A renormalized lower bound for the spin-1 XXZ chain with a field along z

Each site n ∈ ℤ has a spin Sₙ of length 1 (ħ = 1), and

H = Σₙ [SˣₙSˣₙ₊₁ + SʸₙSʸₙ₊₁ + 0.5 SᶻₙSᶻₙ₊₁ − 2 Sᶻₙ].

Bound the ground-state energy per site, e, by consistent marginals that a matrix-product tensor compresses.

Bounds are rounded outwards (lower ones down, upper ones up). Gaps come from the printed numbers.

Turning every second spin by π about z makes the summand −SˣₙSˣₙ₊₁ − SʸₙSʸₙ₊₁ + 0.5 SᶻₙSᶻₙ₊₁ − 2 Sᶻₙ, and all below is in that frame. Take the matrix-product state with A(+) = [[10, 4], [−4, 6]], A(0) = [[−8, 4], [−4, −1]] and A(−) = [[2, −2], [2, −2]]. On the entries 11, 12, 22 of a symmetric M, its transfer map M → ΣAMAᵀ is [[168, 8, 36], [−4, 28, 24], [36, −48, 41]], with leading eigenvalue 177.43. Contracting with the left and right fixed points [[0.794, −0.012], [−0.012, 0.206]] and [[0.794, 0.012], [0.012, 0.206]] (shown rounded) gives ⟨SˣₙSˣₙ₊₁⟩ = 0.4975, ⟨SʸₙSʸₙ₊₁⟩ = 0.2359, ⟨SᶻₙSᶻₙ₊₁⟩ = 0.2255 and ⟨Sᶻₙ⟩ = 0.5635, so e ≤ −1.7476. Bond dimension χ = 48 gives e ≤ −1.7583. The best product state found has −1.6667, which puts the correlation energy at about 0.0916. Gaps to −1.7583, in brackets below, are fractions of that.

Minimizing the energy over density matrices of a window whose left and right marginals agree gives e ≥ −2.00001 on 2 sites (264%), −1.834 on 3 (83%), −1.806 on 4 (52%) and −1.789 on 5 (34%), the last in 1 s.

Beyond four sites, keep only ω = (1⊗W⊗1)ρ(1⊗W⊗1)ᵀ, of side 9χ², where W sends the inner spins to the product of their matrices: ++ → [[84, 64], [−64, 20]], +0 → [[−96, 36], [8, −22]], +− → [[28, −28], [4, −4]], 0+ → [[−96, −8], [−36, −22]], 00 → [[48, −36], [36, −15]], 0− → [[−8, 8], [−10, 10]], −+ → [[28, −4], [28, −4]], −0 → [[−8, 10], [−8, 10]], −− → [[0, 0], [0, 0]], and so on. If R and L multiply in one more spin's matrix on the right and on the left, the next length's ω′ ⪰ 0 has tr_right ω′ = (1⊗R)ω(1⊗R)ᵀ and tr_left ω′ = (L⊗1)ω(L⊗1)ᵀ. The state is also averaged over the rotation by π about z, which the four-site ρ must respect. The true state meets all these conditions whatever the tensor, so each entry below is a lower bound on e. A column ends when it stalls, closes the gap or grows costly.

sites | side of ρ | the tensor above | a χ = 3 tensor with energy −1.7557
6 | 729 | −1.779 (23%), 0.1 s | −1.777 (20%), 1 s
8 | 6561 | −1.773 (16%), 0.2 s | −1.769 (12%), 2 s
12 | 3¹² | −1.769 (12%), 0.3 s | −1.7640 (6.2%), 6 s
16 | 3¹⁶ | −1.7676 (10%), 0.5 s | −1.7623 (4.4%), 9 s
24 | 3²⁴ | −1.7673 (9.8%), 0.9 s | −1.7613 (3.3%), 17 s
32 | 3³² | −1.7673 (9.8%), 1 s | not run

Compression leaves a gap of 0.0030 at best in this table, 10 times smaller than the 0.0307 of five full sites. A random χ = 2 tensor gives −1.779 (23%) on 12 sites. Altogether −1.7613 ≤ e ≤ −1.7583. The lower bound comes from the table's entry for 24 sites and χ = 3, and the upper from the state with χ = 48, by separate certificates that are not printed.

uncertified mean, in the turned frame | optimum on 24 sites, χ = 3 | a trial state of large χ
SˣₙSˣₙ₊₁ | 0.3731 | 0.3778
SʸₙSʸₙ₊₁ | 0.3656 | 0.3563
SᶻₙSᶻₙ₊₁ | 0.2199 | 0.2243
Sᶻₙ | 0.5662 | 0.5682